Quantum free energy of scalar vibrations on the face-centred cubic lattice at T = 1/2

The infinite face-centred cubic lattice has a site at each integer (r₁,r₂,r₃). Bonds join sites that differ by (1,0,0), (0,1,0), (0,0,1), (1,−1,0), (1,0,−1) or (0,1,−1). Each site has one displacement u, with mass 1. Bonds have energy ½κ(u − u′)², with κ = 1 on every bond. With ħ and Boltzmann's constant 1, bound W, the excess of the quantum over the classical free energy per mode.

Bounds are rounded outwards (lower ones down, upper ones up), and the gaps between them come from the printed numbers.

W is the mean of g = T ln(sinh y/y), y = √x, over the eigenvalues x = ω² of D, the matrix of force constants. As a sum of T ln(1 + x/ν²) over Matsubara frequencies ν, g(x) has derivatives of alternating sign. The largest absolute row sum of D is 24, so x ≤ 24.

Summing the squares in a row of Dᵏ gives the diagonal of D²ᵏ.
D²: 12² + 12×1² = 156; D⁴: 156² + 12×20² + 6×4² + 24×2² + 12×1² = 29340; D⁶: 2112² + 12×333² + 6×120² + 24×54² + 12×24² + 24×9² + 8×6² + 48×3² + 12×1² = 5957184.

For k = 0, 1, …, the moments mₖ = ⟨xᵏ⟩ begin 1, 12, 156, 2112, 29340, 415152, 5957184, 86441472. The means of (24 − x)xᵏ begin 12, 132, 1632, 21348, 289008, 4006464.

A Gauss, Radau or Lobatto rule replaces the spectrum by a few weighted nodes with the same moments up to order K, fixing none, one or both ends of x's range as nodes. The others are the roots of a polynomial that is orthogonal under the weight which vanishes at those ends. The rule integrates a Hermite interpolant of g, whose remainder has one sign, so rules with a node at 0 give lower bounds and the others upper bounds.
K = 1: Lobatto gives (1/2) g(0) + (1/2) g(24), so W ≥ 0.654.
   Gauss gives g(12), so W ≤ 0.764.
K = 2: Radau gives (1/13) g(0) + (12/13) g(13), so W ≥ 0.7519.
   Radau gives (12/13) g(11) + (1/13) g(24) ≈ 0.65687 + 0.10064, so W ≤ 0.7576.
K = 3: Lobatto gives (15/272) g(0) + 0.9175 g(136/11) + (7/256) g(24) ≈ 0 + 0.71785 + 0.03578, so W ≥ 0.7536.
   Gauss, from the roots of x² − 20x + 84, gives (1/4) g(6) + (3/4) g(14) ≈ 0.1066 + 0.6482, so W ≤ 0.7548.
K = 4: Radau, from the roots of 7x² − 157x + 809, gives (17/809) g(0) + 0.329504 g(8.02230) + 0.649482 g(14.4063) ≈ 0 + 0.18034 + 0.57417, so W ≥ 0.75451.
   Radau, from the roots of 15x² − 283x + 1073, gives 0.20006 g(5.2555) + 0.794119 g(13.6112) + (17/2921) g(24) ≈ 0.07597 + 0.67108 + 0.00761, so W ≤ 0.75466.
K = 5: Lobatto, from the roots of 1073x² − 22980x + 110583, gives 0.01687 g(0) + 0.278320 g(7.30125) + 0.70285937 g(14.115335) + 0.0019508 g(24) ≈ 0 + 0.140608 + 0.611387 + 0.002552, so W ≥ 0.754547.
   Gauss, from the roots of 17x³ − 480x² + 3939x − 8292, gives 0.08505913 g(3.232886) + 0.3957092 g(10.17652) + 0.5192317 g(14.82589) ≈ 0.020855 + 0.264172 + 0.469555, so W ≤ 0.754582.
K = 6: Radau, from the roots of 691x³ − 21457x² + 203764x − 561995, gives 0.008411 g(0) + 0.12465 g(4.8417) + 0.4244332 g(11.16455) + 0.4425053 g(15.04587) ≈ 0 + 0.044018 + 0.305712 + 0.404842, so W ≥ 0.754572.
   Radau, from the roots of 3731x³ − 101175x² + 785804x − 1521493, gives 0.072013 g(2.9087) + 0.353838 g(9.59112) + 0.5737049 g(14.61757) + 0.0004443 g(24) ≈ 0.016020 + 0.224925 + 0.513052 + 0.000581, so W ≤ 0.754578.

Gaps are relative to the last row's midpoint, W ≈ 0.755.
K | W ≥ | W ≤ | gap/W
6 | 0.7545724 | 0.7545779 | 0.00073%
7 | 0.7545736 | 0.7545750 | 0.00019%
8 | 0.75457453 | 0.75457476 | 3.0×10⁻⁵%
These rules and 16 exact moments took 0.04 s. The Wigner–Kirkwood series begins 1 − 13/30 + 352/945 − 163/420 ≈ 0.5511. Over a range of T, K = 8 gives:
T | W ≥ | W ≤
2 | 0.243570 | 0.243571
1 | 0.455108 | 0.455109
1/2 | 0.754574 | 0.754575
1/4 | 1.058311 | 1.058335
1/8 | 1.29576 | 1.29595

The derivatives of √x and ln x alternate too, so the K = 8 rules put the zero-point energy per mode at 1.7057 ≤ ⟨ω⟩/2 ≤ 1.7069. For the classical free energy T⟨ln(ω/T)⟩ they give only the upper bound 0.9503, since the lower rule has a node at ω = 0.